A lower bound from overlapping impurity models for an 11-site piece of the triangular lattice in the Hubbard model

The sites, with one orbital each, lie on a triangular grid:

   1   2
 3   4   5   6
   7       8
 9  10  11

The 17 nearest-neighbour bonds are 1–2, 3–4–5–6, 9–10–11, 1–3, 1–4, 2–4, 2–5, 3–7, 4–7, 5–8, 6–8, 7–9, 7–10 and 8–11. The Hamiltonian is H = −t Σ hᵢⱼ + U Σ nᵢ↑nᵢ↓, where hᵢⱼ = Σσ (c†ᵢσ cⱼσ + h.c.) hops along a bond. Here t = 1 and U = 3, so energies are in units of t.

We bound E₀, the lowest energy of this finite lattice model with six electrons, by writing H as small impurity models plus free electrons.

Bounds are rounded outwards (lower ones down, upper ones up). Gaps and their percentages come from the printed numbers.

The one-electron levels are −3.434, −2.170, −1.993, −0.429, −0.311, 0.492, 1, 1.481, 1.536, 1.666 and 2.162, so six free electrons close a shell below a gap of 1.564. The best determinant found gives −12.656 and a Lanczos vector of spin 0 over 27,225 determinants gives E₀ ≤ −13.261. The difference, 0.605, serves as the correlation energy.

Let P be the spin-summed density matrix of free electrons at a temperature τ. For τ = 0.5, the best of seven tried for single sites, the chemical potential is −1.26 and the occupations, each rounded from its full value, are 1.97, 1.72, 1.62, 0.32, 0.26, 0.06, 0.02, 0.01 (×3) and under 0.01. In P, site i is tied to just one other orbital, its bath fᵢ ∝ Σ Pᵢⱼcⱼ over j ≠ i. Since 3n↑n↓ = 1.5(n − 1)² + 1.5(n − 1), we take from H, for each site, the two-orbital piece 1.5(nᵢ − 1)² − vΣσ(c†ᵢσfᵢσ + h.c.) + a(nᵢ − 1) + b(Σσ f†ᵢσfᵢσ − 1), with fᵢ normalized. What remains has no interaction, and the lowest energies of all the parts add up to a lower bound, although the fᵢ overlap. A piece's lowest energy is taken over all electron numbers. Below, fᵢ is row i of 100P, rounded and without its smallest entries, for the first of the equivalent sites; v, a and b are tuned; and the slack is the piece's mean in the symmetry-averaged trial state less its bound.

sites | fᵢ ∝ | v | a | b | energy ≥ | slack
1 | 46c₄ + 37c₂ + 37c₃ + 13c₅ + 13c₇ − 9c₁₁ − 8c₈ − 8c₁₀ − 7c₆ − 7c₉ | 0.63 | 2.12 | 0.34 | −1.1254 | 0.028
2, 3 | 43c₄ + 37c₁ + 36c₅ + 17c₃ − 11c₁₀ + 9c₆ − 9c₉ + 7c₈ − 5c₁₁ | 0.53 | 1.99 | 0.28 | −0.9254 | 0.027
4 | 46c₁ + 43c₂ + 43c₃ + 31c₅ + 31c₇ − 6c₁₁ + 4c₆ + 4c₉ | 1.19 | 2.52 | 0.75 | −2.0873 | 0.018
5, 7 | 47c₈ + 45c₆ + 36c₂ + 31c₄ + 13c₁ + 11c₁₁ − 7c₉ − 6c₁₀ − 3c₇ | 0.86 | 1.97 | 0.55 | −1.3710 | 0.035
6, 9 | 49c₈ + 45c₅ + 16c₁₁ + 9c₂ − 9c₃ − 7c₁ − 7c₇ + 4c₄ − 4c₉ | 0.7 | 2.23 | 0.38 | −1.2766 | 0.019
8, 10 | 49c₆ + 47c₅ + 36c₁₁ − 11c₃ + 11c₁₀ − 8c₁ + 7c₂ − 6c₇ | 0.81 | 1.98 | 0.5 | −1.3004 | 0.026
11 | 36c₈ + 36c₁₀ + 16c₆ + 16c₉ + 11c₅ + 11c₇ − 9c₁ − 6c₄ − 5c₂ − 5c₃ | 0.42 | 1.94 | 0.21 | −0.7605 | 0.016

The 11 pieces add up to at least −13.72. H's one-body matrix less theirs has eigenvalues e = −4.2268, −2.9457, −2.8779, −2.8725, −2.8672, −2.8667, −2.3791, −2.1729, −1.8439, −1.4541 and −1.1332, and the remainder is Σ e(n − 1) over those orbitals, plus (U/2)(6 − 11) = −7.5. With 6 electrons Σ e(n − 1) is at least 7.539, so E₀ ≥ −7.5 + 7.539 − 13.72 = −13.681. The 11 pieces' slacks add up to 0.276, which is 66% of the 0.42 between this and the upper bound. The pieces take so much hopping that the gap at the Fermi level shrinks from 1.564 to 0.0054 in the remainder.

With P unrounded, τ sets how far the baths reach. A piece can also be a bond with its baths (orthogonalized to it and each other), any one-body terms and tuned shares of U. Each bound is found and verified in about 0.2 s for sites and 1.4 s for bonds, and gaps are shares of the correlation energy.

τ | neighbours' share of Σ Pᵢⱼ², i ≠ j | E₀ ≥ from 11 sites | gap | E₀ ≥ from 17 bonds | gap
0.1 | 83% | −13.735 | 78% | −13.532 | 45%
0.2 | 83% | −13.720 | 76% | −13.530 | 44%
0.3 | 86% | −13.688 | 71% | −13.521 | 43%
0.5 | 91% | −13.672 | 68% | −13.503 | 40%
0.7 | 95% | −13.737 | 79% | −13.506 | 40%
1 | 97% | −13.875 | 101% | −13.540 | 46%
2 | 99% | −14.030 | 127% | −13.623 | 60%

Without baths, the bounds and gaps are −15.195 (320%) for sites, −14.991 (286%) for bonds, −14.249 (163%) for triples and −13.818 (92%) for connected sets of four. At best, −13.503 ≤ E₀ ≤ −13.261. At other U, the best of those temperatures give:

U | best determinant | E₀ ≤ | τ | E₀ ≥ from sites | gap | τ | E₀ ≥ from bonds | gap
0.5 | −14.7669 | −14.7862 | 0.1 | −14.8048 | 96% | 0.1 | −14.7968 | 55%
1 | −14.341 | −14.417 | 0.2 | −14.486 | 91% | 0.1 | −14.457 | 53%
2 | −13.496 | −13.781 | 0.3 | −14.007 | 79% | 0.5 | −13.914 | 47%
4 | −11.820 | −12.835 | 0.5 | −13.420 | 58% | 0.7 | −13.189 | 35%
8 | −9.294 | −11.730 | 0.7 | −12.883 | 47% | 1 | −12.460 | 30%